Free energy of the Potts lattice gas on the pyrochlore lattice

The infinite pyrochlore lattice has sites A, B, C and D in each cell (x,y,z). The bonds are A–B, A–B(−1,0,0), A–C, A–C(0,−1,0), A–D, A–D(0,0,−1), B–C, B–C(1,−1,0), B–D, B–D(1,0,−1), C–D, C–D(0,1,−1) and their translates, where a bare letter means cell 0. Each site is empty (0, with n = 0) or holds a particle a, b or c (n = 1). sᵢⱼ is 1 for two particles of the same species and otherwise 0. The Boltzmann weight has a factor (4/3)^sᵢⱼ for each bond and 2^nᵢ for each site. Z sums these weights on a box of N sites with free boundaries. Bound p = lim (ln Z)/N, which is −βf per site.

Bounds are rounded outwards (lower ones down, upper ones up). Gaps and percentages come from the printed numbers.

Give the states 0, a, b, c independent probabilities (2/23, 7/23, 7/23, 7/23) on every site. By Gibbs–Bogoliubov, p is at least any state's entropy plus its mean log weight, here 1.29852 + 0.83365 ln(4/3) + (21/23) ln 2, so p ≥ 2.1712.

Order the sites by z, then y, then x, then letter, and write the weight as a product of one factor W per site, which depends on that site and on a few earlier ones, its shield. Summing over the last site turns its W into a number R(shield), and so on backwards, so each site multiplies Z by between min R and max R. Moving a positive factor from some sites in one W to their translates in another leaves p unchanged, and can make R more even. Each site is numbered 0, and its shield 1, 2, … is the first k of its list.
A: B(−1,0,0), C(0,−1,0), D(0,0,−1), D(0,1,−1), C(1,−1,0), D(1,0,−1), D(1,1,−1)
B: A, C(1,−1,0), D(1,0,−1), D(0,1,−1), D(1,1,−1), C(2,−1,0), D(2,0,−1)
C: B, A, D(0,1,−1), D(0,2,−1), D(−1,2,−1), D(1,1,−1), C(−1,0,0)
D: C, B, A, D(−1,0,0), D(1,−1,0), D(0,−1,0), D(1,1,−1)
Shield states are listed up to permuting the species.

With nothing moved, only the sites that interact with site 0 matter.
A: W = (4/3)^(s₀₁ + s₀₂ + s₀₃) · 2^n₀, so R(000) = 1 + 3×2 = 7, R(00a) = R(0a0) = R(a00) = 23/3, R(0aa) = R(a0a) = R(aa0) = 77/9, R(0ab) = R(a0b) = R(ab0) = 25/3, R(aaa) = 1 + 128/27 + 2×2 = 263/27, R(aab) = R(aba) = R(abb) = 83/9, R(abc) = 9.
B: W = (4/3)^(s₀₁ + s₀₂ + s₀₃) · 2^n₀, so R(000) = 1 + 3×2 = 7, R(00a) = R(0a0) = R(a00) = 23/3, R(0aa) = R(a0a) = R(aa0) = 77/9, R(0ab) = R(a0b) = R(ab0) = 25/3, R(aaa) = 1 + 128/27 + 2×2 = 263/27, R(aab) = R(aba) = R(abb) = 83/9, R(abc) = 9.
C: W = (4/3)^(s₀₁ + s₀₂ + s₀₃) · 2^n₀, so R(000) = 1 + 3×2 = 7, R(00a) = R(0a0) = R(a00) = 23/3, R(0aa) = R(a0a) = R(aa0) = 77/9, R(0ab) = R(a0b) = R(ab0) = 25/3, R(aaa) = 1 + 128/27 + 2×2 = 263/27, R(aab) = R(aba) = R(abb) = 83/9, R(abc) = 9.
D: W = (4/3)^(s₀₁ + s₀₂ + s₀₃) · 2^n₀, so R(000) = 1 + 3×2 = 7, R(00a) = R(0a0) = R(a00) = 23/3, R(0aa) = R(a0a) = R(aa0) = 77/9, R(0ab) = R(a0b) = R(ab0) = 25/3, R(aaa) = 1 + 128/27 + 2×2 = 263/27, R(aab) = R(aba) = R(abb) = 83/9, R(abc) = 9.
Hence 7 × 7 × 7 × 7 ≤ e^(4p) ≤ 263/27 × 263/27 × 263/27 × 263/27, and 1.945 ≤ p ≤ 2.277.

At k = 3, move factors from 1 of A to 0 of B; 2 of A to 0 of C; 1 of B to 0 of A; 2 of B to 0 of C; 2 of C to 0 of A; 1 of C to 0 of B; 3 of D to 0 of A and 1 of D to 0 of C.
A: W = (4/3)^(s₀₁ + s₀₂ + s₀₃) · 2^n₀ · (8/9)^(−3n₀ + n₁ + n₂), so R(000) = 2443/256, R(00a) = 1343/128, R(0a0) = R(a00) = 1343/144, R(0aa) = R(a0a) = 1505/144, R(0ab) = R(a0b) = 2929/288, R(aa0) = 1505/162, R(aaa) = 64/81 + 16/3 + 2×9/4 = 1721/162, R(aab) = R(aba) = R(abb) = 3253/324, R(ab0) = 64/81 + 2×3 + 9/4 = 2929/324, R(abc) = 793/81.
B: W = (4/3)^(s₀₁ + s₀₂ + s₀₃) · 2^n₀ · (9/8)^(2n₀ − n₁ − n₂), so R(000) = 275/32, R(00a) = 151/16, R(0a0) = R(a00) = 151/18, R(0aa) = R(a0a) = 169/18, R(0ab) = R(a0b) = 329/36, R(aa0) = 676/81, R(aaa) = 64/81 + 128/27 + 2×2 = 772/81, R(aab) = R(aba) = R(abb) = 730/81, R(ab0) = 64/81 + 2×8/3 + 2 = 658/81, R(abc) = 712/81.
C: W = (4/3)^(s₀₁ + s₀₂ + s₀₃) · 2^n₀ · (9/8)^(3n₀ − n₁ − n₂), so R(000) = 2443/256, R(00a) = 1343/128, R(0a0) = R(a00) = 1343/144, R(0aa) = R(a0a) = 1505/144, R(0ab) = R(a0b) = 2929/288, R(aa0) = 1505/162, R(aaa) = 64/81 + 16/3 + 2×9/4 = 1721/162, R(aab) = R(aba) = R(abb) = 3253/324, R(ab0) = 64/81 + 2×3 + 9/4 = 2929/324, R(abc) = 793/81.
D: W = (4/3)^(s₀₁ + s₀₂ + s₀₃) · 2^n₀ · (8/9)^(n₁ + n₃), so R(000) = 7.000, R(00a) = R(a00) = 6.815, R(0a0) = 7.667, R(0aa) = R(aa0) = 7.605, R(0ab) = R(ab0) = 7.407, R(a0a) = 6.760, R(a0b) = 0.790 + 2×2.107 + 1.580 = 6.584, R(aaa) = 0.790 + 3.746 + 2×1.580 = 7.696, R(aab) = R(aba) = R(abb) = 7.287, R(abc) = 7.111.
Hence, rounding outwards, 2929/324 × 658/81 × 2929/324 × 6.584 ≤ e^(4p) ≤ 1721/162 × 772/81 × 1721/162 × 7.697, and 2.095 ≤ p ≤ 2.256.

Next, arbitrary moved factors are optimized for each side separately, the lower one by a local search. The upper bound is then the Markov entropy decomposition, which replaces the entropy per site by that of a site given its shield. Gaps are relative to Δ = p − 2.0680, the gain over uniformly random states, which is 0.131 at the midpoint of the best bounds.
k | shield states | p ≥ | p ≤ | gap/Δ | time
3 | 60 | 2.188 | 2.213 | 19% | 0.2 s
4 | 204 | 2.192 | 2.207 | 11% | 0.3 s
5 | 748 | 2.194 | 2.206 | 9.2% | 0.7 s
6 | 2,860 | 2.1972 | 2.2000 | 2.1% | 2 s
7 | 11,180 | 2.1976 | 2.1994 | 1.4% | 18 s

The Bethe approximation, 2.1950, lies 2.0% of Δ below the best lower bound. At k = 4, the upper bound is 2.277 with nothing moved, 2.247 with one-site factors, 2.208 with pairs and 2.207 with triples, as with all factors.

The local distribution that attains the k = 7 upper bound has, uncertified, ⟨sᵢⱼ⟩ = 0.353 and ⟨nᵢ⟩ = 0.916, against 0.278 and 0.913 in the product state. With the weight 2^(nᵢ) changed to w^(nᵢ), the bounds on p are these.
w | product state ≥ | k = 4 ≥ | k = 4 ≤
5/4 | 1.754 | 1.773 | 1.786
3/2 | 1.913 | 1.933 | 1.947
5/3 | 2.006 | 2.027 | 2.041
2 | 2.171 | 2.192 | 2.207
5/2 | 2.376 | 2.398 | 2.413
3 | 2.546 | 2.568 | 2.584
5 | 3.032 | 3.056 | 3.073